Sharing the field among bonds: the XYZ model in a field on a graph of six sites and seven bonds

Each site has a spin ½ with Pauli matrices X, Y, Z, and a string is a product of these. Enclose the lowest eigenvalue E₀ of
  (a) H = −17X₁X₂ − Y₁Y₂ + Z₁Z₂ − 7X₂X₃ + Y₂Y₃ + 2Z₂Z₃ − 10X₂X₄ − 2Y₂Y₄ − Z₂Z₄ − 10X₃X₄ − 2Y₃Y₄ − Z₃Z₄ − 19X₃X₅ − 3Y₃Y₅ − Z₃Z₅ − 16X₄X₅ + 2Z₄Z₅ − 7X₅X₆ + Y₅Y₆ + 2Z₅Z₆ − 6Z₁ − 12Z₂ − 12Z₃ − 12Z₄ − 15Z₅ − 3Z₆
  (b) H = −3X₁X₂ − Y₁Y₂ − 3X₂X₃ − 2Y₂Y₃ − Z₂Z₃ − 3X₂X₄ − 2Y₂Y₄ − 2X₃X₄ − 2Y₃Y₄ − Z₃Z₄ − 3X₃X₅ − 3X₄X₅ − 2Y₄Y₅ − 3X₅X₆ − Y₅Y₆ − Z₁ − 8Z₂ − 8Z₃ − 8Z₄ − 6Z₅ − 6Z₆
  (c) H = −5X₁X₂ − Z₁Z₂ − 4X₂X₃ − Y₂Y₃ − Z₂Z₃ − 4X₂X₄ − Y₂Y₄ − Z₂Z₄ − 4X₃X₄ + Z₃Z₄ − 4X₃X₅ − Y₃Y₅ − Z₃Z₅ − 4X₄X₅ − Y₄Y₅ − Z₄Z₅ − 5X₅X₆ − Z₅Z₆ − Z₁ − 8Z₂ − Z₃ − Z₄ − 8Z₅ − Z₆

Bounds are rounded outwards (lower ones down, upper ones up). Percentages come from the rounded numbers as printed.

(a) Giving each term its own lowest eigenvalue, E₀ ≥ −166. On one bond, ZZ = q = ±1 is conserved, so YY = −qXX and the second Z is q times the first. That leaves two anticommuting strings, so xXX + yYY + zZZ with fields −b and −b′ has the lowest level qz − √((x − qy)² + (b + qb′)²), listed below for q = 1 and then −1. Each site's field may be divided among its bonds so as to raise the total. Split H into the left sides of
  −17X₁X₂ − Y₁Y₂ + Z₁Z₂ − 6Z₁ − 6Z₂ ≥ min(1 − √(16² + 12²), −1 − √(18² + 0²)) = −19
  −7X₂X₃ + Y₂Y₃ + 2Z₂Z₃ − 3Z₂ − 3Z₃ ≥ min(2 − √(8² + 6²), −2 − √(6² + 0²)) = −8
  −10X₂X₄ − 2Y₂Y₄ − Z₂Z₄ − 3Z₂ − 3Z₄ ≥ min(−1 − √(8² + 6²), 1 − √(12² + 0²)) = −11
  −10X₃X₄ − 2Y₃Y₄ − Z₃Z₄ − 3Z₃ − 3Z₄ ≥ −11
  −19X₃X₅ − 3Y₃Y₅ − Z₃Z₅ − 6Z₃ − 6Z₅ ≥ min(−1 − √(16² + 12²), 1 − √(22² + 0²)) = −21
  −16X₄X₅ + 2Z₄Z₅ − 6Z₄ − 6Z₅ ≥ min(2 − √(16² + 12²), −2 − √(16² + 0²)) = −18
  −7X₅X₆ + Y₅Y₆ + 2Z₅Z₆ − 3Z₅ − 3Z₆ ≥ −8
So E₀ ≥ −96.

Both values of q tie on every bond, as these fields are tuned to make a product state exact. With ⟨Z⟩ = 1/3 and ⟨X⟩ = 2√2/3 on every site, ⟨H⟩ = −86·(8/9) + 4·(1/9) − 60·(1/3) = −96. The bounds meet, so E₀ = −96.

(b) Term by term, E₀ ≥ −69. Split H into the left sides of
  −3X₁X₂ − Y₁Y₂ − Z₁ − (9/2)Z₂ ≥ min(−√(2² + (11/2)²), −√(4² + (7/2)²)) = −√137/2
  −3X₂X₃ − 2Y₂Y₃ − Z₂Z₃ − (3/2)Z₂ − (3/2)Z₃ ≥ min(−1 − √(1² + 3²), 1 − √(5² + 0²)) = −1 − √10
  −3X₂X₄ − 2Y₂Y₄ − 2Z₂ − 3Z₄ ≥ min(−√(1² + 5²), −√(5² + 1²)) = −√26
  −2X₃X₄ − 2Y₃Y₄ − Z₃Z₄ − (1/2)Z₃ − (3/2)Z₄ ≥ min(−1 − √(0² + 2²), 1 − √(4² + 1²)) = 1 − √17
  −3X₃X₅ − 6Z₃ − (7/2)Z₅ ≥ min(−√(3² + (19/2)²), −√(3² + (5/2)²)) = −√397/2
  −3X₄X₅ − 2Y₄Y₅ − (7/2)Z₄ − 2Z₅ ≥ min(−√(1² + (11/2)²), −√(5² + (3/2)²)) = −5√5/2
  −3X₅X₆ − Y₅Y₆ − (1/2)Z₅ − 6Z₆ ≥ min(−√(2² + (13/2)²), −√(4² + (11/2)²)) = −√185/2
So E₀ ≥ −40.5901.

For an upper bound, take these blocks side by side (unnormalized, with Z = 1 on ↑):
  |↑↑↑⟩ on sites 1, 2 and 4, with ⟨Z₁⟩ = ⟨Z₂⟩ = ⟨Z₄⟩ = 1, ⟨X₂⟩ = ⟨Y₂⟩ = ⟨X₄⟩ = ⟨Y₄⟩ = ⟨X₁X₂⟩ = ⟨Y₁Y₂⟩ = ⟨X₂X₄⟩ = ⟨Y₂Y₄⟩ = 0
  7|↑↑↑⟩ + |↑↓↓⟩ + |↓↓↑⟩ on sites 3, 5 and 6, with ⟨X₃⟩ = ⟨Y₃⟩ = ⟨X₅⟩ = ⟨Y₅⟩ = 0, ⟨Z₃⟩ = ⟨Z₆⟩ = 49/51, ⟨Z₅⟩ = 47/51, ⟨X₃X₅⟩ = ⟨X₅X₆⟩ = 14/51, ⟨Y₅Y₆⟩ = −14/51
A term's mean is the product of its parts' means in the blocks. This gives ⟨H⟩ = −49/51 − 49/51 − 3·(14/51) − 3·(14/51) + 14/51 − 1 − 8 − 8·(49/51) − 8 − 6·(47/51) − 6·(49/51) = −2003/51 ≤ −39.2745.

Hence −40.5901 ≤ E₀ ≤ −39.2745, a gap of 3.3% of the trial energy's depth below the spectrum's mean (at 0). Numerically (uncertified) E₀ ≈ −39.9622, so the upper bound has 52% of the slack.

(c) Term by term, E₀ ≥ −61. Split H into the left sides of
  −5X₁X₂ − Z₁Z₂ − Z₁ − (5/2)Z₂ ≥ min(−1 − √(5² + (7/2)²), 1 − √(5² + (3/2)²)) = −1 − √149/2
  −4X₂X₃ − Y₂Y₃ − Z₂Z₃ − 3Z₂ + (1/2)Z₃ ≥ min(−1 − √(3² + (5/2)²), 1 − √(5² + (7/2)²)) = 1 − √149/2
  −4X₂X₄ − Y₂Y₄ − Z₂Z₄ − (5/2)Z₂ + (1/2)Z₄ ≥ min(−1 − √(3² + 2²), 1 − √(5² + 3²)) = 1 − √34
  −4X₃X₄ + Z₃Z₄ − 2Z₃ − 2Z₄ ≥ min(1 − √(4² + 4²), −1 − √(4² + 0²)) = −5
  −4X₃X₅ − Y₃Y₅ − Z₃Z₅ + (1/2)Z₃ − 3Z₅ ≥ 1 − √149/2
  −4X₄X₅ − Y₄Y₅ − Z₄Z₅ + (1/2)Z₄ − (5/2)Z₅ ≥ 1 − √34
  −5X₅X₆ − Z₅Z₆ − (5/2)Z₅ − Z₆ ≥ −1 − √149/2
So E₀ ≥ −3 − 2√34 − 2√149 ≥ −39.0751.

For an upper bound, take these blocks side by side:
  5|↑↑⟩ − 2|↑↓⟩ − 3|↓↑⟩ + 2|↓↓⟩ on sites 1 and 2, with ⟨Z₁⟩ = ⟨Z₁Z₂⟩ = 8/21, ⟨X₂⟩ = −16/21, ⟨Y₂⟩ = 0, ⟨Z₂⟩ = 13/21, ⟨X₁X₂⟩ = 16/21
  6|↑↑⟩ − 5|↑↓⟩ − 5|↓↑⟩ + 4|↓↓⟩ on sites 3 and 4, with ⟨X₃⟩ = ⟨X₄⟩ = −50/51, ⟨Y₃⟩ = ⟨Y₄⟩ = 0, ⟨Z₃⟩ = ⟨Z₄⟩ = 10/51, ⟨X₃X₄⟩ = 49/51, ⟨Z₃Z₄⟩ = 1/51
  5|↑↑⟩ − 3|↑↓⟩ − 2|↓↑⟩ + 2|↓↓⟩ on sites 5 and 6, with ⟨X₅⟩ = −16/21, ⟨Y₅⟩ = 0, ⟨Z₅⟩ = 13/21, ⟨Z₆⟩ = ⟨Z₅Z₆⟩ = 8/21, ⟨X₅X₆⟩ = 16/21
This gives ⟨H⟩ = −5·(16/21) − 8/21 − 4·(−16/21)·(−50/51) − (13/21)·(10/51) − 4·(−16/21)·(−50/51) − (13/21)·(10/51) − 4·(49/51) + 1/51 − 4·(−50/51)·(−16/21) − (10/51)·(13/21) − 4·(−50/51)·(−16/21) − (10/51)·(13/21) − 5·(16/21) − 8/21 − 8/21 − 8·(13/21) − 10/51 − 10/51 − 8·(13/21) − 8/21 ≤ −35.7002.

Hence −39.0751 ≤ E₀ ≤ −35.7002, a gap of 9.5% of the trial energy's depth below the spectrum's mean (at 0). Numerically E₀ ≈ −35.8693, so the lower bound has 95% of the slack.